Ising network of six spins with a mode that reaches one spin

With Pauli matrices X, Y, Z, and no cut-off on the quanta, whose energy is the unit,
H = h + a†a + gV(a + a†), g = 2,
h = 0.25(X₁ + X₂ + X₃ + X₄ + X₅ + X₆) + 0.25(Z₁Z₂ + Z₁Z₃ + Z₂Z₃ + Z₂Z₄ + Z₂Z₅ + Z₂Z₆ + Z₃Z₄ + Z₃Z₆ + Z₄Z₅),
V = Z₁.
Enclose the lowest energy E.

Bounds are rounded outwards (lower ones down, upper ones up). Gaps come from the printed numbers.

h has the lowest level −1.918. With |A|² = A†A, dropping |a + gV|² leaves h − 4V² ≥ −5.919, where
V² = 1.
The bound ignores the commutators
C = [h, V] = −0.5iY₁,
D = [V, C] = −X₁,
C†C = 0.25.

Eigenstates have ⟨[H, Va]⟩ = ⟨(C − V)a − gV²⟩ = 0. Adding cg times this and its adjoint turns the square into |a + g(1 − c)V − gcC|², and leaves h − g²[(1 + c²)V² − c(1 − c)D + c²C†C]. Its lowest level, a lower bound on E for any c, is at least −5.868 at c = 0.02, −5.848 at 0.03, −5.820 at 0.05, −5.881 at 0.1 and −6.038 at 0.15 (near the best of eleven values tried, 30 ms in all). For c = 0.05 the operator is
h − 4.01V² + 0.19D − 0.01C†C = −4.0125 + 0.06X₁ + 0.25(X₂ + X₃ + X₄ + X₅ + X₆) + 0.25(Z₁Z₂ + Z₁Z₃ + Z₂Z₃ + Z₂Z₄ + Z₂Z₅ + Z₂Z₆ + Z₃Z₄ + Z₃Z₆ + Z₄Z₅).

The adiabatic bound works with the coordinate q = (a + a†)/2 instead. The zero-point energy of an oscillator of frequency κ gives a†a ≥ (1 − κ²)q² − (1 − κ)/2, and what is left can be minimized at each q. The lowest level of h + 4qV is concave in q, so it lies above its chords, and its slope is at most 4 in size. At q = 0, ±0.4, …, ±2.4 it is at least −1.919, −3.402, −4.995, −6.593, −8.191, −9.79, −11.39. With κ = 0.05 the worst piece is −1.79 − 4q + 0.9975q² − 0.475, at q ≈ 2.005, so E ≥ −6.276. A finer and wider grid gives −6.275 at κ = 0.05, and a coherent state at q = 2 gives E ≤ −5.789.

Ritz gives −3.380 with 1 quantum, −4.238 with 2, −5.162 with 4, −5.728 with 8 and −5.790188 with 16. From below, E ≥ x if every 64×64 pivot Fₙ = h + n − x − (n + 1)g²VFₙ₊₁⁻¹V is positive, where a completed square shows Fₙ ≥ n/2 for large n. With that and Ritz at 37 quanta, E is in [−5.7902000, −5.7901999] (0.2 s). Relative to the shift from h's level (≈ 3.87) the gaps are 3.3% (square), 0.77% (commutator) and 13% (adiabatic).

uncertified means | h | D
lowest level at c = 0 | −1.92 | 0.72
at c = 0.05 | −1.89 | 0.41
Ritz state, with ⟨a†a⟩ ≈ 4.0 | −1.79 | 0.03

As g varies, with the lower bounds on the left:
g | square | commutator (c) | adiabatic (κ) | E | coherent state
0.5 | −2.169 | −2.153 (0.2) | −2.399 (0.55) | [−2.123, −2.122] | −2.073
1 | −2.919 | −2.865 (0.15) | −3.241 (0.25) | [−2.813, −2.812] | −2.799
1.5 | −4.169 | −4.080 (0.1) | −4.516 (0.1) | [−4.045, −4.044] | −4.042
2 | −5.919 | −5.820 (0.05) | −6.275 (0.05) | [−5.791, −5.790] | −5.789
3 | −10.919 | −10.800 (0.03) | −11.286 (0.05) | [−10.788, −10.787] | −10.787
4 | −17.919 | −17.817 (0.02) | −18.288 (0) | [−17.788, −17.787] | −17.787